Critical couplings of the finite-range well r in two dimensions, from Birman–Schwinger traces

In the continuum in two dimensions, H = −∇² − g v(r) (ħ = 1, mass ½), with v(r) = r for r < 1 and v = 0 beyond. Bound states with |m| = 1 appear at couplings g₁ < g₂ < …. Bound the first two from the sums Tₙ = Σⱼ gⱼ⁻ⁿ, then repeat for |m| = 2 and for |m| = 3.

Bounds are rounded outwards (lower ones down, upper ones up). Percentages come from the printed numbers.

At zero energy the radial function is r f, with f″ + 3f′/r = −g v f and f(0) = 1. It joins 1/r at r = 1 when the Jost function D(g) = f(1) + f′(1)/2 vanishes. In f = Σ(−g)ⁿfₙ, with f₀ = 1, the step from v fₙ to fₙ₊₁ turns r^p into r^(p+2)/((p + 2)(p + 4)). With D = Σ(−g)ⁿdₙ, so that dₙ₊₁ = ∫₀¹ r v fₙ dr/2:

v f₀ = r
f₁ = r³/15
d₁ = 1/6 ≈ 0.1666667
v f₁ = r⁴/15
f₂ = r⁶/720
d₂ = 1/180 ≈ 0.005555556
v f₂ = r⁷/720
f₃ = r⁹/71280
d₃ = 1/12960 ≈ 0.00007716049
v f₃ = r¹⁰/71280
f₄ = r¹²/11975040
d₄ = 1/1710720 ≈ 5.845492×10⁻⁷
d₅ = 1/359251200

Decimals are shown rounded, and later steps use unrounded values. D is the determinant Π(1 − g/gⱼ) of a positive kernel, so T₁ = d₁, T₂ = d₁T₁ − 2d₂, and so on by Newton's identities:

T₂ = 1/36 − 1/90 = 1/60 ≈ 0.016666667
T₃ = 1/360 − 1/1080 + 1/4320 = 1/480 ≈ 0.0020833333
T₄ = 1/2880 − 1/10800 + 1/77760 − 1/427680 = 7/26400 ≈ 0.00026515152
T₅ ≈ 0.000033820346

Positivity means Tₙ^(−1/n) < g₁ < Tₙ₋₁/Tₙ. By Bonferroni's inequalities, the first zero of D cut off at order n is a lower bound for odd n and an upper one for even n. A validated node count gives 7.8373474 < g₁ < 7.8373475, and brackets give each printed bound's relative error, from the middle of that interval.

n | Tₙ^(−1/n) | Tₙ₋₁/Tₙ | zero at order n
1 | 6.00 (23%) | none | 6.00 (23%)
2 | 7.745 (1.2%) | 10.00 (28%) | 8.30 (5.9%)
3 | 7.8297 (0.098%) | 8.00 (2.1%) | 7.814 (0.30%)
4 | 7.83657 (0.0099%) | 7.858 (0.26%) | 7.83822 (0.011%)
5 | 7.837262 (0.0011%) | 7.8400 (0.034%) | 7.837325 (0.00029%)

Four traces also define a 2×2 Ritz problem, (T₁ − gT₂)(T₃ − gT₄) = (T₂ − gT₃)², or g² − 120g + 880 = 0. Its roots G₁ ≈ 7.8464 and G₂ ≈ 112.15 give g₁ ≤ 7.8464, 2.3 times closer than T₃/T₄, and g₂ ≤ 112.2. Taking G₂⁻⁴ ≈ 6.32×10⁻⁹ out of T₄ raises that trace's bound from 7.836578 to g₁ ≥ 7.836624, which removes 6.0% of its error. Taking G₁⁻² ≈ 0.016243 out of T₂ gives g₂ ≥ 48.5, which is 13% below the node count's g₂ ≈ 55.977.

For |m| = 2, the divisor is (p + 2)(p + 6) and D = f(1) + f′(1)/4:
v f₀ = r
f₁ = r³/21
d₁ = 1/12 ≈ 0.08333333
v f₁ = r⁴/21
f₂ = r⁶/1260
d₂ = 1/504 ≈ 0.001984127
v f₂ = r⁷/1260
f₃ = r⁹/147420
d₃ = 1/45360 ≈ 0.00002204586
v f₃ = r¹⁰/147420
f₄ = r¹²/28304640
d₄ = 1/7076160 ≈ 1.413196×10⁻⁷
T₂ = 1/144 − 1/252 = 1/336 ≈ 0.002976190
T₃ = 1/4032 − 1/6048 + 1/15120 = 1/6720 ≈ 0.0001488095
T₄ = 1/80640 − 1/169344 + 1/544320 − 1/1769040 = 19/2446080 ≈ 7.767530×10⁻⁶
Then g² − 210g + 3640 = 0, so 18.942 ≤ g₁ ≤ 19.07 and, from T₂, 66.7 ≤ g₂ ≤ 191.

For |m| = 3, the divisor is (p + 2)(p + 8) and D = f(1) + f′(1)/6:
v f₀ = r
f₁ = r³/27
d₁ = 1/18 ≈ 0.05555556
v f₁ = r⁴/27
f₂ = r⁶/1944
d₂ = 1/972 ≈ 0.001028807
v f₂ = r⁷/1944
f₃ = r⁹/262440
d₃ = 1/104976 ≈ 9.525987×10⁻⁶
v f₃ = r¹⁰/262440
f₄ = r¹²/56687040
d₄ = 1/18895680 ≈ 5.292215×10⁻⁸
T₂ = 1/324 − 1/486 = 1/972 ≈ 0.001028807
T₃ = 1/17496 − 1/17496 + 1/34992 = 1/34992 ≈ 0.00002857796
T₄ = 1/629856 − 1/944784 + 1/1889568 − 1/4723920 = 1/1180980 ≈ 8.467544×10⁻⁷
Then g² − 324g + 9720 = 0, so 32.966 ≤ g₁ ≤ 33.46 and, from T₂, 85 ≤ g₂ ≤ 291.

In these two cases node counts give g₁ ≈ 18.956 and 33.034, and g₂ ≈ 81.887 and 110.74, so g₂/g₁ goes from 7.14 to 4.32 and 3.35. Bargmann's 1/T₁ now falls short of g₁ by 37% and 46%, and T₂^(−1/2) by 3.3% and 5.6%. Since 33.46 < 48.5, the first |m| = 3 level binds before the second |m| = 1 level.